The low levels of LiH₂₄²⁶⁺ as a centred truncated octahedron

Nucleus 1 (charge 3) is at the origin; nuclei 2–25 (charge 1) are 0.8 from the origin along the permutations of (±2,±1,0). They are held fixed. An electron in ℝ³, at distances r₁, …, r₂₅ from them, has H = −½Δ − 3/r₁ − 1/r₂ − … − 1/r₂₅ in atomic units. Which levels lie below −21.125, and in what order?

Bounds are rounded outwards (lower ones down, upper ones up). Gaps come from the printed bounds, as does the estimate's percentage error, which is rounded down.

The point group Oh makes the sites within {2–25} equivalent. Its 10 symmetry sectors are named here by a function that belongs to each, about the centroid, (s) being the invariant one; (x²−y²) is 2-fold, and (x,y,z), (xy) and (z(x²−y²)) are 3-fold. The second level of (s) is called 2(s).

Charge 3 alone has shells at −9/2, −9/8 and −1/2, and the others add −30.0 at its site. First-order perturbation theory within each shell is uncertified, and its states needn't resemble the true ones. Matched to each sector's levels by rank, it puts 1(s) near −33.66, 1(x,y,z) near −18.02, 2(s) near −14.88, 1(x²−y²) near −8.500 and 1(xy) near −8.486.

By Birman–Schwinger, the levels below −(6.5)²/2 are as many as the eigenvalues above 6.5 of Σ ZᵢPᵢₙ/n, where Zᵢ is site i's charge and Pᵢₙ projects on its shell n of Sturmians (hydrogen orbitals with exponent 6.5) in the inner product of −½Δ + 21.125. Past shell N, replacing 1/n by 0 can only lower that count, and by 1/(N+1) only raise it. The larger count is finite once 27/(N+1) < 6.5, from N = 4 on. Interval arithmetic gives these numbers of levels in each sector, and of states in all:
N | (s) | (x,y,z) | (xy) | (x²−y²) | others | states | time
2 | ≥0 | ≥0 | ≥0 | ≥0 | ≥0 | ≥0 | 7 ms
3 | ≥1 | ≥0 | ≥0 | ≥0 | ≥0 | ≥1 | 9 ms
4 | 1–3 | 0–3 | 0–1 | 0–1 | 0–1 | 1–20 | 30 ms
6 | 2 | 1 | 0–1 | 0–1 | 0 | 5–10 | 0.1 s
8 | 2 | 1 | 1 | 1 | 0 | 10 | 0.3 s
So exactly 10 states, not counting spin, lie below −21.125.

Moving the exponent from 6.5 until a count changes encloses each level E.
level | N=4 (70 ms) | N=8 (0.3 s) | N=12 (2.3 s) | functions | last gap/(−E)
1(s) | [−35.5, −28.0] | [−34.23, −34.06] | [−34.177, −34.129] | 396 | 0.1%
2(s) | [−28.6, −15.2] | [−24.83, −24.50] | [−24.746, −24.666] | 396 | 0.3%
1(x,y,z) | [−29.3, −20.0] | [−27.733, −27.672] | [−27.722, −27.709] | 1070 | 0.05%
1(xy) | [−25.4, −13.1] | [−22.59, −22.42] | [−22.570, −22.553] | 980 | 0.08%
1(x²−y²) | [−26.2, −13.7] | [−23.32, −23.13] | [−23.29, −23.27] | 764 | 0.09%
Of 9 pairs of levels in different sectors, these columns order 2, 9 and 9. N = 12 proves 1(s) < 1(x,y,z) < 2(s) < 1(x²−y²) < 1(xy).

The first excitation, to 1(x,y,z), costs between 6.40 and 6.47. Among the pairs of levels in different sectors that the first-order estimate orders, these bounds confirm 9 and reverse none. The estimate −8.500 for 1(x²−y²) is at least 63% too high.

With all lengths times 2, N = 12 gives 1(s) in [−19.61, −19.35], 1(x,y,z) in [−15.703, −15.686], 2(s) in [−15.36, −15.21], 1(x²−y²) in [−14.147, −14.116] and 1(xy) in [−13.805, −13.778]. So these levels have the same order at both sizes.